The zero-point energy of springs on an infinite three-leg ladder

Each site has a position x and a momentum p = −i∂/∂x. H is the sum of h over all shifts of the site numbers by multiples of 3. Enclose the ground-state energy per cell, e₀, for
  (a) 2h = p₁² + p₂² + p₃² + x₁² + x₂² + x₃² + 2(x₁ − x₂)² + 2(x₁ − x₄)² + 2(x₂ − x₃)² + 2(x₂ − x₅)² + 2(x₃ − x₆)²
  (b) 2h = p₁² + p₂² + p₃² + 4x₁² + 4x₂² + 4x₃² + (x₁ − x₂)² + (x₁ − x₄)² + (x₂ − x₃)² + (x₂ − x₅)² + (x₃ − x₆)²

Bounds are rounded outwards (lower ones down, upper ones up), and the rounded matrix W has its diagonal lowered where the proof needs it. Percentages come from the rounded numbers as printed.

(a) The potential is xᵀKx/2, with K = {K₁₁ = 7, K₁₂ = −2, K₁₄ = −2, K₂₂ = 9, K₂₃ = −2, K₂₅ = −2, K₃₃ = 7, K₃₆ = −2}, symmetric and periodic, with traces taken per cell. Dropping the springs gives e₀ ≥ 3/2 = 1.5, and a product of Gaussians gives e₀ ≤ ½Σ√Kᵢᵢ = 3/2 + √7 ≤ 4.1458. The exact answer is ½ tr √K, so let W be a rounded, symmetric √K. With A = ∇ + Wx and R = K − W², 2H = A†·A + ΣWᵢᵢ + xᵀRx. If R is diagonally dominant then R ⪰ 0, and ½ tr W is a lower bound. The energy of the state exp(−xᵀWx/2) exceeds that by ¼ tr(RW⁻¹), which is at most (tr R)/(4w) if W ⪰ w > 0.

Keeping only the diagonal and the bonds, take W = {W₁₁ = 2.1, W₁₂ = −0.4, W₁₄ = −0.4, W₂₂ = 2.5, W₂₃ = −0.4, W₂₅ = −0.4, W₃₃ = 2.1, W₃₆ = −0.4}.
Then R = {R₁₁ = 2.11, R₁₂ = −0.16, R₁₃ = −0.16, R₁₄ = −0.32, R₁₅ = −0.32, R₁₇ = −0.16, R₂₂ = 2.11, R₂₃ = −0.16, R₂₄ = −0.32, R₂₆ = −0.32, R₂₈ = −0.16, R₃₃ = 2.11, R₃₅ = −0.32, R₃₆ = −0.32, R₃₉ = −0.16}, whose diagonal dominates by 0.19, 0.19, 0.19. So e₀ ≥ 3.35. Gershgorin's discs give w = 0.9, and e₀ ≤ 3.35 + 6.33/(4·0.9) = 613/120 ≤ 5.1084, which does not improve on the earlier upper bound.

Keeping only the entries with |i − j| ≤ 6, take W = {W₁₁ = 2.36, W₁₂ = −0.38, W₁₃ = −0.04, W₁₄ = −0.4, W₁₅ = −0.06, W₁₆ = −0.02, W₁₇ = −0.04, W₂₂ = 2.7, W₂₃ = −0.38, W₂₄ = −0.06, W₂₅ = −0.36, W₂₆ = −0.06, W₂₇ = −0.02, W₂₈ = −0.02, W₃₃ = 2.36, W₃₄ = −0.02, W₃₅ = −0.06, W₃₆ = −0.4, W₃₈ = −0.02, W₃₉ = −0.04}.
Then R = {R₁₁ = 0.9528, R₁₂ = −0.1872, R₁₃ = 0.0052, R₁₄ = −0.1924, R₁₅ = 0.0008, R₁₆ = 0.0152, R₁₇ = 0.0172, R₁₈ = −0.0704, R₁₉ = −0.0228, R₁,₁₀ = −0.0332, R₁,₁₁ = −0.004, R₁,₁₂ = −0.0016, R₁,₁₃ = −0.0016, R₂₂ = 1.146, R₂₃ = −0.1872, R₂₄ = −0.014, R₂₅ = −0.164, R₂₆ = 0.0008, R₂₇ = 0.0316, R₂₈ = −0.044, R₂₉ = −0.0704, R₂,₁₀ = −0.0188, R₂,₁₁ = −0.0168, R₂,₁₂ = −0.004, R₂,₁₃ = −0.0012, R₂,₁₄ = −0.0004, R₃₃ = 0.9528, R₃₄ = 0.0128, R₃₅ = −0.014, R₃₆ = −0.1924, R₃₇ = −0.038, R₃₈ = 0.0316, R₃₉ = 0.0172, R₃,₁₀ = −0.004, R₃,₁₁ = −0.0188, R₃,₁₂ = −0.0332, R₃,₁₃ = −0.0004, R₃,₁₄ = −0.0012, R₃,₁₅ = −0.0016}, whose diagonal dominates by 0.036, 0.0396, 0.036. So e₀ ≥ 3.71. Gershgorin's discs give w = 0.88, and e₀ ≤ 3.71 + 3.0516/(4·0.88) ≤ 4.5770, which does not improve on the earlier upper bound.

Hence 3.71 ≤ e₀ ≤ 4.1458, a gap of 16% of the upper bound on what the springs add (4.1458 − 1.5 = 2.6458). Numerically (uncertified) e₀ ≈ 4.0011, so the lower bound has 67% of the slack.

(b) Now K = {K₁₁ = 7, K₁₂ = −1, K₁₄ = −1, K₂₂ = 8, K₂₃ = −1, K₂₅ = −1, K₃₃ = 7, K₃₆ = −1}. Without springs, e₀ ≥ 3, and a product of Gaussians gives e₀ ≤ ½Σ√Kᵢᵢ = √2 + √7 ≤ 4.0600.

Take W = {W₁₁ = 2.5, W₁₂ = −0.2, W₁₄ = −0.2, W₂₂ = 2.6, W₂₃ = −0.2, W₂₅ = −0.2, W₃₃ = 2.5, W₃₆ = −0.2}.
Then R = {R₁₁ = 0.63, R₁₂ = 0.02, R₁₃ = −0.04, R₁₅ = −0.08, R₁₇ = −0.04, R₂₂ = 1.08, R₂₃ = 0.02, R₂₄ = −0.08, R₂₅ = 0.04, R₂₆ = −0.08, R₂₈ = −0.04, R₃₃ = 0.63, R₃₅ = −0.08, R₃₉ = −0.04}, whose diagonal dominates by 0.33, 0.56, 0.33. So e₀ ≥ 3.8. Gershgorin's discs give w = 1.8, and e₀ ≤ 3.8 + 2.34/(4·1.8) = 4.125, which does not improve on the earlier upper bound.

Take W = {W₁₁ = 2.55, W₁₂ = −0.2, W₁₄ = −0.2, W₂₂ = 2.65, W₂₃ = −0.2, W₂₅ = −0.2, W₃₃ = 2.55, W₃₆ = −0.2}.
Then R = {R₁₁ = 0.3775, R₁₂ = 0.04, R₁₃ = −0.04, R₁₄ = 0.02, R₁₅ = −0.08, R₁₇ = −0.04, R₂₂ = 0.8175, R₂₃ = 0.04, R₂₄ = −0.08, R₂₅ = 0.06, R₂₆ = −0.08, R₂₈ = −0.04, R₃₃ = 0.3775, R₃₅ = −0.08, R₃₆ = 0.02, R₃₉ = −0.04}, whose diagonal dominates by 0.0175, 0.2175, 0.0175. So e₀ ≥ 3.875. Gershgorin's discs give w = 1.85, and e₀ ≤ 3.875 + 1.5725/(4·1.85) = 4.0875, which does not improve on the earlier upper bound.

Hence 3.875 ≤ e₀ ≤ 4.0600, a gap of 17% of the upper bound on what the springs add (4.06 − 3 = 1.06). Numerically e₀ ≈ 4.0273, so the lower bound has 82% of the slack.